Raising a lower bound with batches of operators: 9 electrons in 6 orbitals of the radical S[AsH]

The radical AsH₂S (SMILES S[AsH]). Bond lengths in Å: S–As 2.19. We keep 9 electrons in 6 localized ROHF/def2-SVP orbitals of the doublet, and freeze the other 42. Filled in the mean field: 1 = sp(S), 2 = σ(S–As), 3 = sp(As), 4 = p(S). Half filled: 5 = p(As). Empty: 6 = σ*(S–As).

Let a_p and b_p remove an up and a down electron from orbital p, and E_pq = a_p†a_q + b_p†b_q. Then H = Σ h_pq E_pq + ½ Σ (pq|rs) (E_pq E_rs − δ_qr E_ps) is defined by these rounded integrals, with h_pq = h_qp and (pq|rs) = (qp|rs) = (rs|pq). Any others are set to zero. That can drop small repulsion integrals, apart from their mean field, which we add to h. With that and the rounding, this H is only a model of the active space. Energies are in millihartree.
h11 = −3300, h22 = −3507, h33 = −2771, h44 = −3027, h55 = −2480, h66 = −2660, h12 = −252, h13 = 61, h16 = −133, h23 = −192, h26 = −200, h36 = 241, h45 = 80
(11|11) = 572, (11|22) = 362, (11|33) = 180, (11|44) = 428, (11|55) = 218, (11|66) = 315, (22|22) = 533, (22|33) = 297, (22|44) = 390, (22|55) = 304, (22|66) = 399, (33|33) = 482, (33|44) = 214, (33|55) = 372, (33|66) = 329, (44|44) = 434, (44|55) = 247, (44|66) = 318, (55|55) = 365, (55|66) = 307, (66|66) = 359
(12|12) = 24, (13|13) = 2, (14|14) = 69, (15|15) = 10, (16|16) = 34, (23|23) = 17, (24|24) = 36, (25|25) = 9, (26|26) = 86, (34|34) = 5, (35|35) = 69, (36|36) = 47, (45|45) = 35, (46|46) = 14, (56|56) = 17
(11|12) = 7, (11|16) = −27, (11|23) = 2, (11|26) = 101, (11|36) = −37, (11|45) = −74, (22|12) = 41, (22|13) = −14, (22|16) = 44, (22|23) = 32, (22|26) = 44, (22|36) = −58, (22|45) = −10, (33|13) = −2, (33|16) = 31, (33|23) = 3, (33|26) = −73, (33|36) = 13, (33|45) = 50, (44|12) = 24, (44|13) = −6, (44|16) = 9, (44|23) = 12, (44|26) = 76, (44|36) = −40, (44|45) = −57, (55|12) = 7, (55|13) = −4, (55|16) = 24, (55|23) = 11, (55|26) = −45, (55|36) = −8, (55|45) = 40, (66|12) = 17, (66|13) = −6, (66|16) = 25, (66|23) = 15, (66|26) = 5, (66|36) = −23, (66|45) = 2
(12|13) = −4, (12|16) = 24, (12|26) = 15, (12|36) = −2, (12|45) = −2, (13|16) = −5, (13|23) = −4, (13|36) = 7, (14|15) = −26, (14|24) = 25, (14|35) = 5, (14|46) = 10, (14|56) = −4, (15|24) = −8, (15|25) = −2, (15|35) = −3, (15|46) = −2, (15|56) = 3, (16|23) = 3, (16|26) = −5, (16|36) = −2, (16|45) = 10, (23|26) = −10, (23|36) = −25, (23|45) = 4, (24|25) = 5, (24|34) = 3, (24|35) = 14, (24|46) = 13, (24|56) = −14, (25|34) = 4, (25|35) = 7, (25|46) = −6, (25|56) = −10, (26|36) = −7, (26|45) = −41, (34|35) = 17, (34|46) = −3, (34|56) = −4, (35|46) = −5, (35|56) = −9, (36|45) = 3

E₀ is the lowest energy of this finite-basis H for 9 electrons with total spin 1/2. ⟨H⟩ is linear in the moments γ_pq = ⟨E_pq⟩ and Γ(pq|rs) = ⟨E_pq E_rs⟩ − δ_qr γ_ps, the spin-free one- and two-electron reduced density matrices (RDMs). As H is real, we can take the state to be real, with γ_pq = γ_qp and Γ(pq|rs) = Γ(rs|pq) = Γ(qp|sr). Minimizing ⟨H⟩ over all values of the moments that meet a chosen set of necessary conditions is a semidefinite program, and gives a lower bound (the variational 2-RDM method, or bootstrap).

Our operators are the excitations E_pq, the triplet excitations M_pq = √6 b_p†a_q, the singlet pairs S_pq = b_q a_p + b_p a_q, the triplet pairs T_pq = √6 a_q a_p, the hole pairs S† and T†, and c_p = √2 a_p and c†. The square roots only clear fractions. Averaging a state over all directions of its spin leaves γ and Γ unchanged, so we always do so, for trial states too. Then γ and Γ determine the averages of our operators' products, through ⟨a_p†a_q⟩ = γ_pq/2, ⟨a_p†b_r†b_s a_q⟩ = [2Γ(pq|rs) + Γ(ps|rq)]/6 and ⟨a_p†a_r†a_s a_q⟩ = [Γ(pq|rs) − Γ(ps|rq)]/6, and the same with a and b exchanged.

The N-representability conditions that we impose are:
- Sum rules, two for the number of electrons and one for the total spin: Σ γ_pp = 9, Σ_r Γ(pq|rr) = 8γ_pq and Σ Γ(pq|qp) = −24.
- The square O†O has ⟨O†O⟩ ≥ 0 for every real combination O of the operators in a chosen basis, so that their moment matrix ⟨A†B⟩ is positive semidefinite. It has a block for each type of operator, and the constant 1 counts as type E. Complete blocks give the P (S, T), Q (S†, T†) and G (E, M) conditions.

For a cubic operator O, the three-body terms cancel in the anticommutator {O†, O} = O†O + OO†, which we take as its square. So ⟨{O†, O}⟩ ≥ 0 is one more condition on the same moments (Erdahl). Cubic operators in the basis get blocks of their own, with entries ⟨{A†, B}⟩. The blocks Ec and Ma hold the products E_pq c_r (spin 1/2) and M_pq a_r (spin 3/2), and if complete they give the T2 condition. Sc and Ta hold S_pq c_r (spin 1/2) and T_pq a_r (spin 3/2), and give T1. Not all are independent, as S_pq c_r + S_qr c_p + S_rp c_q = 0.

This H is small enough to diagonalize, so we do that first. To make a trial state, we take the main kets of the exact lowest state, and optimize and round their amplitudes. This trial state, which we don't normalize, gives an upper bound. In its kets, pq creates the singlet pair a_p†b_q† + a_q†b_p†, pp creates a_p†b_p†, and a lone p creates a_p†.
ψ = 1000|11 22 33 44 5⟩ − 81|11 33 44 66 5⟩ − 54|11 22 33 55 4⟩ − 48|11 26 33 55 4⟩ − 42|11 22 44 66 5⟩ − 26|22 33 44 66 5⟩ + 22|11 25 33 44 6⟩ + 21|16 22 33 55 4⟩ − 20|11 23 44 66 5⟩ − 20|12 33 44 66 5⟩ + 17|11 22 36 55 4⟩ − 15|11 22 33 66 5⟩ − 13|15 22 33 44 6⟩ + 11|11 22 35 44 6⟩ − 10|11 33 55 66 4⟩ + 9|11 24 33 55 6⟩ + 8|11 26 33 44 5⟩ + 7|11 22 55 66 4⟩ − 5|11 22 46 55 3⟩ − 5|12 33 55 66 4⟩ − 4|22 33 55 66 4⟩ + 3|11 22 36 44 5⟩ − 3|11 23 55 66 4⟩ + 2|13 22 44 66 5⟩
Its energy is U ≈ −16347.833, and its correlation energy, counted from its first ket, is 15.8. The orbitals hold 2.00, 1.98, 1.99, 1.99, 1.01 and 0.03 electrons. By the gap we mean U minus the lower bound, and by a gain or loss a rise or fall of the lower bound. We also use E₀ to judge our progress and decide when to stop.

We start with every linear and quadratic operator in the basis. The bound is then −16348.994.

For a large molecule, one solve for each operator is too slow, so here we add batches of up to 6. A candidate is an operator or small group that would give its block a negative eigenvalue at the minimizer, and its square is that of the lowest eigenvector. In each round we shortlist up to 80 candidates, by cheap estimates that use ψ. Choices are made before rounding, and ties or very near ties are broken arbitrarily. Gains, losses and computed bounds follow from the rounded gaps, so a very small gain or loss shows as zero. Moments, matrix entries, weights and other diagnostics are each rounded from unrounded values, so they can disagree in the last digits, or show as zero when small. Numbers are computed in floating point unless they are called proved. Proved bounds are rounded outwards, and the windows between them come from the printed numbers, as do percentages. By the minimizer we mean the optimal moments, taken near their analytic centre if they aren't unique.

If a square averages to −v at the minimizer, forcing it up to zero should raise the bound by about kv²/2, where k is its stiffness. A new operator often gains more than that, since it allows other squares too. One extra solve gives the stiffness of every square: 1/k = gᵀ(∇²Φ)⁻¹g, where g is the gradient of that average with respect to the independent moments, and Φ = −μ Σ log det is the interior-point solver's barrier, summed over the blocks and scalar inequalities, at the central path's point with μ = gap/200.

Candidates can overlap, if they push the minimizer the same way. With C_ij = g_iᵀ(∇²Φ)⁻¹g_j, the overlap of two is C_ij/√(C_ii C_jj), and a batch's joint estimate is the maximum of w·v − wᵀCw/2 over weights w ≥ 0. We fill batches in several ways: by violation per operator, by estimate per operator, by whatever adds most to the joint estimate per operator, and by estimate within each of the two most promising blocks, if that gives a full batch that is new. To offset the factors √6, we divide the violations in blocks Ma and Ta by 1.5 before comparing them. We then solve again for each batch and keep the best. The gains of single candidates and pairs are shown only for comparison, and the pairs are mostly those with the lowest and highest overlaps.

The dual solution is a certificate: it writes ⟨H⟩ as the bound plus nonnegative terms, such as weighted squares. A term's slack is its value in ψ, so the slacks add up to the gap and show where the bound, or ψ, falls short. In a tight certificate, an operator's square can therefore have a large weight only if the operator nearly annihilates ψ. A certificate's split into squares isn't unique, so squares that we quote in different places can come from different splits.

Round 1. The gap is 1.161.
Terms with most slack, taking at most one from each block: the square of E56 − 0.86 E42 + 0.45 E43 + 0.32 E41 + … with weight 40 has 0.16; the square of T26† − 0.28 T23† + 0.22 T36† − 0.09 T16† + … with weight 70 has 0.16.
The off-diagonal moments that lower the minimizer's energy most, relative to ψ, are Γ(11|26) = −0.001 (0.003 in ψ; coefficient 202 in ⟨H⟩, counting every term with this moment), Γ(25|56) = 0.065 (0.031 in ψ; coefficient −20 in ⟨H⟩) and Γ(36|36) = −0.097 (−0.083 in ψ; coefficient 47 in ⟨H⟩).
The candidates in any of the batches:
add | lowest eigenvector of the enlarged matrix | eigenvalue −v | eigenvector's square in ψ | k | kv²/2 | gain
E52c2, E52c6, E53c6 | 0.9 E52c6 − 0.4 E53c6 + 0.07 E52c2 | −0.0019 | 0.013 | 2000 | 0.004 | 0.003
M55a6, M61a6, M62a6 | 0.9 M62a6 − 0.4 M61a6 + 0.05 M55a6 | −0.0089 | 0.0069 | 2200 | 0.087 | 0.081
M55a6, M61a6, M62a6, M63a6 | 0.9 M62a6 − 0.4 M61a6 − 0.2 M63a6 + 0.05 M55a6 | −0.010 | 0.0053 | 2500 | 0.13 | 0.101
Some pairs of them:
one | other | overlap | gain from both
E52c2, E52c6, E53c6 | M55a6, M61a6, M62a6 | 0.15 | 0.082
E52c2, E52c6, E53c6 | M55a6, M61a6, M62a6, M63a6 | 0.12 | 0.102
The batches:
filled by | candidates | sum of estimates | joint estimate | gain
most violated | M55a6, M61a6, M62a6; E52c2, E52c6, E53c6 | 0.091 | 0.089 | 0.082
highest estimates | M55a6, M61a6, M62a6, M63a6 | 0.13 | 0.12 | 0.101
best joint estimate | M55a6, M61a6, M62a6, M63a6 | 0.13 | 0.12 | 0.101
We keep M55a6, M61a6, M62a6 and M63a6. The new certificate has M55a6 in the square of M62a6 − 0.43 M61a6 − 0.23 M63a6 + 0.05 M55a6, with weight 15, and its cross terms with M55a6 supply 1.3 of the coefficient 6 of Γ(15|56) in ⟨H⟩.

Round 2. The gap is 1.060.
Slack in each block or other part of the certificate, leaving out any that rounds to zero: E 0.30, M 0.15, S 0.04, S† 0.26, T† 0.22, Ma 0.09.
The candidates in any of the batches:
add | eigenvector | −v | in ψ | k | kv²/2 | gain
E52c2, E52c6, E56c2, E56c6 | 0.9 E52c6 − 0.5 E56c2 + 0.08 E52c2 − 0.08 E56c6 | −0.0049 | 0.014 | 2100 | 0.025 | 0.025
M23a6, M31a6, M32a6 | 0.6 M32a6 + 0.6 M62a6 + 0.3 M23a6 − 0.3 M61a6 + … | −0.0015 | 0.0033 | 12000 | 0.014 | 0.019
M32a3, M44a6, M54a6 | 0.9 M62a6 − 0.3 M61a6 + 0.3 M32a3 + 0.2 M54a6 + … | −0.0017 | 0.0048 | 22000 | 0.032 | 0.036
M42a4, M42a5 | 0.9 M62a6 − 0.4 M61a6 − 0.2 M63a6 − 0.1 M42a4 + … | −0.00081 | 0.0047 | 30000 | 0.010 | 0.015
M45a6 | 0.9 M62a6 − 0.4 M61a6 − 0.2 M63a6 + 0.016 M45a6 + … | −0.00078 | 0.0050 | 27000 | 0.008 | 0.013
M54a6 | 0.9 M62a6 − 0.4 M61a6 − 0.2 M63a6 + 0.2 M54a6 + … | −0.0010 | 0.0051 | 21000 | 0.011 | 0.016
Some pairs of them:
one | other | overlap | gain from both
E52c2, E52c6, E56c2, E56c6 | M23a6, M31a6, M32a6 | −0.05 | 0.044
M32a3, M44a6, M54a6 | M42a4, M42a5 | 0.74 | 0.041
M42a4, M42a5 | M45a6 | 0.80 | 0.026
M45a6 | M54a6 | 0.83 | 0.026
The batches:
filled by | candidates | sum of estimates | joint estimate | gain
most violated | E52c2, E52c6, E56c2, E56c6; M54a6; M45a6 | 0.044 | 0.034 | 0.045
highest estimates | M32a3, M44a6, M54a6; M45a6; M42a4, M42a5 | 0.050 | 0.032 | 0.061
best joint estimate | M32a3, M44a6, M54a6; M23a6, M31a6, M32a6 | 0.046 | 0.038 | 0.044
We keep M32a3, M42a4, M42a5, M44a6, M45a6 and M54a6.

Round 3. The gap is 0.999.
The candidates in any of the batches:
add | eigenvector | −v | in ψ | k | kv²/2 | gain
M12a6 | 0.8 M62a6 − 0.4 M12a6 − 0.3 M61a6 + 0.3 M32a3 + … | −0.00076 | 0.0038 | 35000 | 0.010 | 0.019
M22a3 | 0.8 M62a6 + 0.3 M32a3 − 0.3 M61a6 − 0.1 M22a3 + … | −0.00026 | 0.0038 | 94000 | 0.003 | 0.008
M22a6 | 0.8 M62a6 + 0.4 M22a6 − 0.3 M61a6 + 0.2 M32a3 + … | −0.0011 | 0.0039 | 29000 | 0.018 | 0.026
M32a6, M62a3 | 0.9 M32a6 + 0.3 M62a6 − 0.2 M42a5 + 0.1 M44a6 + … | −0.0026 | 0.0025 | 13000 | 0.044 | 0.070
M52a5 | 0.8 M62a6 + 0.3 M32a3 − 0.3 M61a6 − 0.015 M52a5 + … | −0.00042 | 0.0039 | 76000 | 0.007 | 0.012
Some pairs of them:
one | other | overlap | gain from both
M12a6 | M22a6 | 0.58 | 0.027
M12a6 | M32a6, M62a3 | −0.03 | 0.086
M22a3 | M52a5 | 0.63 | 0.021
M22a6 | M32a6, M62a3 | −0.03 | 0.109
The batches:
filled by | candidates | sum of estimates | joint estimate | gain
most violated | M32a6, M62a3; M22a6; M12a6; M52a5; M22a3 | 0.082 | 0.063 | 0.136
highest estimates | M32a6, M62a3; M22a6; M12a6; M52a5; M22a3 | 0.082 | 0.063 | 0.136
best joint estimate | M32a6, M62a3; M22a6; M12a6; M52a5; M22a3 | 0.082 | 0.063 | 0.136
We keep M12a6, M22a3, M22a6, M32a6, M52a5 and M62a3. To see why M32a6 and M62a3 go together, note that M32a6|11 22 44 66 5⟩ = −M62a3|11 22 33 44 5⟩. These kets have amplitudes −42 and 1000 in ψ, so they cancel in M32a6 − 0.042 M62a3. Its square averages to 0.0023 in ψ, against 0.013 for M32a6 alone. The new certificate has M62a3 in the square of M32a6 − 0.45 M22a6 − 0.37 M12a6 − 0.05 M62a3 + …, with weight 40, and its cross terms with M62a3 supply 13 of the coefficient 47 of Γ(36|36) in ⟨H⟩.

Round 4. The gap is 0.863.
Terms with most slack: the square of E26 − 0.37 E45 − 0.36 E55 + 0.44 + … with weight 199 has 0.14; the square of M32a6 + 0.54 M62a6 − 0.31 M12a6 − 0.2 M42a5 + … with weight 31 has 0.11.
Off the diagonal, the energy is lowered most by Γ(11|26) = −0.0005 (0.0029 in ψ; coefficient 202 in ⟨H⟩), Γ(26|44) = −0.007 (−0.004 in ψ; coefficient 152 in ⟨H⟩), Γ(22|36) = −0.009 (−0.013 in ψ; coefficient −116 in ⟨H⟩) and Γ(25|56) = 0.054 (0.031 in ψ; coefficient −20 in ⟨H⟩).
The candidates in any of the batches:
add | eigenvector | −v | in ψ | k | kv²/2 | gain
E52c2, E52c6, E56c2, E56c6 | 0.8 E52c6 − 0.6 E56c2 + 0.07 E52c2 − 0.07 E56c6 | −0.0013 | 0.013 | 2000 | 0.002 | 0.001
M11a3 | 0.8 M62a6 − 0.3 M61a6 + 0.2 M32a3 − 0.2 M11a3 + … | −0.00019 | 0.0025 | 120000 | 0.002 | 0.006
M11a6 | 0.7 M22a6 + 0.4 M11a6 + 0.4 M62a6 + 0.2 M54a6 + … | −0.00037 | 0.0018 | 80000 | 0.005 | 0.007
M21a6 | 0.8 M22a6 + 0.3 M62a6 − 0.3 M12a6 − 0.3 M21a6 + … | −0.00084 | 0.0022 | 30000 | 0.011 | 0.013
M24a5 | 0.6 M62a6 + 0.6 M32a6 − 0.3 M12a6 − 0.08 M24a5 + … | −0.00014 | 0.0027 | 170000 | 0.002 | 0.005
M33a6 | 0.6 M32a6 − 0.5 M22a6 + 0.4 M33a6 − 0.3 M62a6 + … | −0.00027 | 0.0022 | 120000 | 0.004 | 0.009
M41a4 | 0.7 M62a6 + 0.4 M22a6 − 0.3 M61a6 − 0.1 M41a4 + … | −0.00026 | 0.0024 | 150000 | 0.005 | 0.009
M43a5 | 0.9 M32a6 − 0.4 M32a3 + 0.1 M62a6 + 0.09 M43a5 + … | −0.00019 | 0.0017 | 210000 | 0.004 | 0.007
M61a2 | 0.9 M22a6 − 0.4 M12a6 + 0.2 M54a6 − 0.03 M61a2 + … | −0.00081 | 0.0019 | 26000 | 0.009 | 0.010
Some pairs of them:
one | other | overlap | gain from both
M11a3 | M21a6 | −0.02 | 0.018
M11a3 | M43a5 | −0.06 | 0.014
M11a6 | M21a6 | 0.83 | 0.014
M21a6 | M61a2 | 0.92 | 0.015
The batches:
filled by | candidates | sum of estimates | joint estimate | gain
most violated | M21a6; M61a2; E52c2, E52c6, E56c2, E56c6 | 0.022 | 0.011 | 0.016
highest estimates | M21a6; M61a2; M11a6; M41a4; M33a6; M43a5 | 0.038 | 0.020 | 0.047
best joint estimate | M21a6; M41a4; M43a5; M33a6; M24a5; M11a3 | 0.028 | 0.021 | 0.056
We keep M11a3, M21a6, M24a5, M33a6, M41a4 and M43a5. Since M21a6 puts an electron into the nearly full σ(S–As), and its adjoint puts an electron into the nearly full sp(S), both nearly annihilate ψ, and its square averages to only 0.044 there. The new certificate has M21a6 in the square of M22a6 + 0.48 M62a6 − 0.41 M33a6 − 0.23 M21a6 + …, with weight 24, and its cross terms with M21a6 supply 34 of the coefficient 82 of Γ(12|22) in ⟨H⟩.

Round 5. The gap is 0.807.
The candidates in any of the batches:
add | eigenvector | −v | in ψ | k | kv²/2 | gain
M23a6 | 0.7 M32a6 − 0.5 M22a6 + 0.2 M33a6 − 0.2 M23a6 + … | −0.00019 | 0.0021 | 180000 | 0.003 | 0.008
M41a5 | 0.7 M62a6 + 0.3 M22a6 − 0.3 M61a6 + 0.05 M41a5 + … | −0.000087 | 0.0019 | 240000 | 0.001 | 0.004
M43a4 | 0.7 M62a6 + 0.4 M32a3 + 0.3 M42a4 − 0.09 M43a4 + … | −0.00019 | 0.0017 | 85000 | 0.002 | 0.006
M51a5 | 0.7 M22a6 − 0.3 M33a6 − 0.3 M32a3 − 0.01 M51a5 + … | −0.00023 | 0.0022 | 57000 | 0.002 | 0.005
M52a4 | 0.8 M22a6 + 0.3 M32a6 − 0.3 M33a6 + 0.018 M52a4 + … | −0.00030 | 0.0017 | 79000 | 0.004 | 0.008
M53a5 | 0.8 M32a6 + 0.4 M33a6 − 0.2 M32a3 + 0.013 M53a5 + … | −0.00028 | 0.0022 | 210000 | 0.008 | 0.013
M61a2 | 0.7 M22a6 − 0.4 M32a3 − 0.3 M12a6 − 0.018 M61a2 + … | −0.00021 | 0.0020 | 56000 | 0.001 | 0.004
M61a3 | 0.8 M22a6 − 0.4 M33a6 − 0.2 M21a6 − 0.006 M61a3 + … | −0.00018 | 0.0016 | 130000 | 0.002 | 0.007
Some pairs of them:
one | other | overlap | gain from both
M43a4 | M61a3 | 0.01 | 0.013
M51a5 | M61a2 | 0.92 | 0.007
M52a4 | M53a5 | −0.08 | 0.021
M52a4 | M61a2 | 0.78 | 0.012
The batches:
filled by | candidates | sum of estimates | joint estimate | gain
most violated | M52a4; M53a5; M51a5; M61a2; M23a6; M43a4 | 0.020 | 0.013 | 0.039
highest estimates | M53a5; M52a4; M23a6; M61a3; M43a4; M51a5 | 0.021 | 0.013 | 0.066
best joint estimate | M53a5; M52a4; M41a5; M23a6; M61a3; M43a4 | 0.020 | 0.013 | 0.065
We keep M23a6, M43a4, M51a5, M52a4, M53a5 and M61a3.

Round 6. The gap is 0.741.
The candidates in any of the batches:
add | eigenvector | −v | in ψ | k | kv²/2 | gain
M11a6 | 0.6 M11a6 + 0.6 M22a6 + 0.4 M23a6 + 0.2 M42a4 + … | −0.00017 | 0.00076 | 210000 | 0.003 | 0.009
M13a6 | 0.8 M13a6 − 0.4 M33a6 − 0.2 M32a3 − 0.2 M23a6 + … | −0.00054 | 0.00089 | 26000 | 0.004 | 0.006
M31a6 | 0.8 M31a6 − 0.4 M32a6 + 0.2 M21a6 + 0.1 M12a6 + … | −0.00062 | 0.0019 | 24000 | 0.005 | 0.007
M41a5 | 0.7 M62a6 − 0.4 M22a6 − 0.3 M61a6 + 0.1 M41a5 + … | −0.00023 | 0.0022 | 63000 | 0.002 | 0.005
M53a4 | 0.7 M22a6 − 0.5 M33a6 + 0.2 M54a6 − 0.011 M53a4 + … | −0.00015 | 0.0014 | 87000 | 0.001 | 0.004
M61a2 | 0.5 M32a6 − 0.5 M62a6 − 0.3 M32a3 − 0.021 M61a2 + … | −0.00014 | 0.0015 | 230000 | 0.002 | 0.006
Some pairs of them:
one | other | overlap | gain from both
M13a6 | M31a6 | 0.43 | 0.010
M31a6 | M53a4 | −0.07 | 0.011
M41a5 | M53a4 | 0.45 | 0.008
M41a5 | M61a2 | 0.18 | 0.010
The batches:
filled by | candidates | sum of estimates | joint estimate | gain
most violated | M31a6; M13a6; M41a5; M11a6; M53a4; M61a2 | 0.017 | 0.009 | 0.041
highest estimates | M31a6; M13a6; M11a6; M61a2; M41a5; M53a4 | 0.017 | 0.009 | 0.041
best joint estimate | M31a6; M11a6; M41a5; M13a6; M53a4; M61a2 | 0.017 | 0.009 | 0.041
We keep M11a6, M13a6, M31a6, M41a5, M53a4 and M61a2. Note that M11a6|12 33 44 66 5⟩ = M61a2|11 22 33 44 5⟩. These kets have amplitudes −20 and 1000 in ψ, so they cancel in M11a6 + 0.02 M61a2. Its square averages to 0.0012 in ψ, against 0.0035 for M11a6 alone.

With 34 operators added, the bound is −16348.533 and the gap is 0.700. We stop here, because we find too few candidates to choose between batches.

To judge what completing one block would gain, we can add up kv²/2 over the negative eigenvectors that it would have at the last minimizer:
block | lowest eigenvalue | Σ kv²/2 | gain
Ec | −0.011 | 1.5 | 0.640
Ma | −0.0033 | 0.22 | 0.193
Sc | −0.011 | 0.16 | 0.126
Ta | 0.0073 | 0 | 0.000
Completing every cubic block would leave a gap of 0.060.

The sum-of-squares certificate for the conditions that we chose, rounded to rational numbers and verified in exact arithmetic, proves E₀ ≥ −16348.534. These are some of its main squares:
weight | operator | slack
223 | E26 − 0.33 E45 − 0.32 E55 + 0.52 + … | 0.15
75 | S22† + 0.61 S23† + 0.13 S26† + 0.11 S12† + … | 0.004
50 | M11a6 − 0.52 M31a6 + 0.52 M62a6 + 0.42 M12a6 + … | 0.06
38 | M32a6 − 0.47 M32a3 + 0.32 M22a6 − 0.2 M12a6 + … | 0.08
22 | M22a6 + 0.77 M31a6 + 0.42 M42a4 + 0.38 M23a6 + … | 0.05
7.7 | M62a6 − 0.83 M31a6 − 0.42 M61a6 − 0.37 M13a6 + … | 0.03
Since M31a6 puts an electron into the nearly full sp(As), and its adjoint puts an electron into the nearly full sp(S), both nearly annihilate ψ, and its square averages to only 0.014 there.

With the trial state, we have proved −16348.534 ≤ E₀ ≤ −16347.833, a window of 0.701, or 4.4% of ψ's correlation energy. Our earlier diagonalization gave E₀ ≈ −16347.856, so the lower bound is off by 0.678 and the upper by 0.023.